A sum of squares for eight Majorana fermions with seven couplings

The γᵢ are Hermitian, with γᵢγⱼ + γⱼγᵢ = 2δᵢⱼ, and act on 16 states, of both fermion parities. A string is a Hermitian product such as iγ₁γ₂, and squares to 1. Enclose the lowest eigenvalue E₀ of
  H = 2iγ₂γ₆ + iγ₃γ₄ − γ₁γ₂γ₅γ₇ − 2γ₁γ₃γ₄γ₅ − 2γ₁γ₃γ₇γ₈ − 2γ₃γ₄γ₅γ₇ − 2γ₄γ₅γ₆γ₇

Bounds are rounded outwards (lower ones down, upper ones up). Unless stated otherwise, percentages come from the rounded numbers as printed.

Giving each term its own lowest eigenvalue, E₀ ≥ −12. The aim is to write the energy as a constant plus squares A†A, whose means cannot be negative. Take
  A₁ = 3 + iγ₂γ₆ − 6γ₄γ₅γ₆γ₇ − γ₁γ₇ + 2iγ₃γ₅γ₆γ₇ + 4γ₁γ₃γ₄γ₅γ₆γ₈
    A₁†A₁ = 67 + 6iγ₂γ₆ − 36γ₄γ₅γ₆γ₇ − 4γ₂γ₃γ₅γ₇ − 8iγ₁γ₂γ₃γ₄γ₅γ₈ + 12γ₁γ₄γ₅γ₆ + 24iγ₃γ₄ − 48γ₁γ₃γ₇γ₈
  A₂ = iγ₂γ₆ + 3γ₄γ₅γ₆γ₇ − iγ₁γ₅γ₆γ₇ − iγ₃γ₅γ₆γ₇ − 2γ₁γ₃γ₄γ₅γ₆γ₈
    A₂†A₂ = 16 − 2γ₁γ₂γ₅γ₇ + 2γ₂γ₃γ₅γ₇ + 4iγ₁γ₂γ₃γ₄γ₅γ₈ + 6iγ₁γ₄ + 6iγ₃γ₄ − 12γ₁γ₃γ₇γ₈
  A₃ = γ₃γ₄γ₅γ₇ − 6γ₄γ₅γ₆γ₇ − 4γ₃γ₆ − 4γ₁γ₃γ₆γ₇
    A₃†A₃ = 69 − 8γ₄γ₅γ₆γ₇ − 8γ₁γ₄γ₅γ₆ − 48γ₃γ₄γ₅γ₇ − 48γ₁γ₃γ₄γ₅
  A₄ = 3iγ₂γ₆ + 8γ₄γ₅γ₆γ₇ − 8iγ₂γ₄γ₅γ₇ − 4γ₁γ₂γ₄γ₆
    A₄†A₄ = 153 − 48γ₄γ₅γ₆γ₇ − 24iγ₁γ₄ + 128iγ₂γ₆ − 64γ₁γ₂γ₅γ₇
Let W = 2A₁†A₁ + 4A₂†A₂ + 3A₃†A₃ + A₄†A₄, and compare it with the energy term by term:
operator | coefficient in W | in 72H
iγ₂γ₆ | 2·6 + 128 = 140 | 144
iγ₃γ₄ | 2·24 + 4·6 = 72 | 72
γ₁γ₂γ₅γ₇ | 4·(−2) − 64 = −72 | −72
γ₁γ₃γ₄γ₅ | 3·(−48) = −144 | −144
γ₁γ₃γ₇γ₈ | 2·(−48) + 4·(−12) = −144 | −144
γ₃γ₄γ₅γ₇ | 3·(−48) = −144 | −144
γ₄γ₅γ₆γ₇ | 2·(−36) + 3·(−8) − 48 = −144 | −144
γ₂γ₃γ₅γ₇ | 2·(−4) + 4·2 = 0 | 0
iγ₁γ₂γ₃γ₄γ₅γ₈ | 2·(−8) + 4·4 = 0 | 0
γ₁γ₄γ₅γ₆ | 2·12 + 3·(−8) = 0 | 0
iγ₁γ₄ | 4·6 − 24 = 0 | 0
1 | 2·67 + 4·16 + 3·69 + 153 = 558 | 0
So 72H = W − 558 + 4iγ₂γ₆. As ⟨W⟩ ≥ 0 and no string's mean exceeds 1 in size, E₀ ≥ (−558 − 4)/72 = −281/36 ≥ −7.8056.

For an upper bound, start from the uniform mixture with γ₁γ₃γ₄γ₅ = γ₁γ₂γ₅γ₇ = γ₁γ₃γ₇γ₈ = 1. With c = cos θ and s = sin θ, U = exp(iθG/2) has U†PU = cP + i·sPG if P anticommutes with G. Apply U in turn for
  G = γ₁γ₅γ₆γ₇, c₁ = 3/5, s₁ = −4/5
  G = iγ₁γ₇, c₂ = 21/29, s₂ = −20/29
  G = iγ₁γ₃γ₄γ₅γ₆γ₈, c₃ = 12/13, s₃ = −5/13
  G = γ₁γ₄γ₇γ₈, c₄ = 15/17, s₄ = 8/17
Only products of the fixed strings have nonzero means in the starting state, so ⟨iγ₂γ₆⟩ = s₁c₃ = −48/65, ⟨iγ₃γ₄⟩ = −c₃s₄ = −96/221, ⟨γ₁γ₂γ₅γ₇⟩ = c₁ = 3/5, ⟨γ₁γ₃γ₄γ₅⟩ = c₂ = 21/29, ⟨γ₁γ₃γ₇γ₈⟩ = c₃c₄ = 180/221, ⟨γ₃γ₄γ₅γ₇⟩ = −s₂c₃ = 240/377, ⟨γ₄γ₅γ₆γ₇⟩ = −s₃ = 5/13. This gives ⟨H⟩ = 2·(−48/65) − 96/221 − 3/5 − 2·(21/29) − 2·(180/221) − 2·(240/377) − 2·(5/13) ≤ −7.6309.

Hence −7.8056 ≤ E₀ ≤ −7.6309, a gap of 2.3% of the trial energy's depth below the spectrum's mean (at 0). Numerically (uncertified) E₀ ≈ −7.7033, so the lower bound has 59% of the slack. Of the unrounded lower bound's slack in the ground state, in shares rounded to add up, the squares in turn hold 20%, 49%, 11%, 10%, and the leftover terms 10%.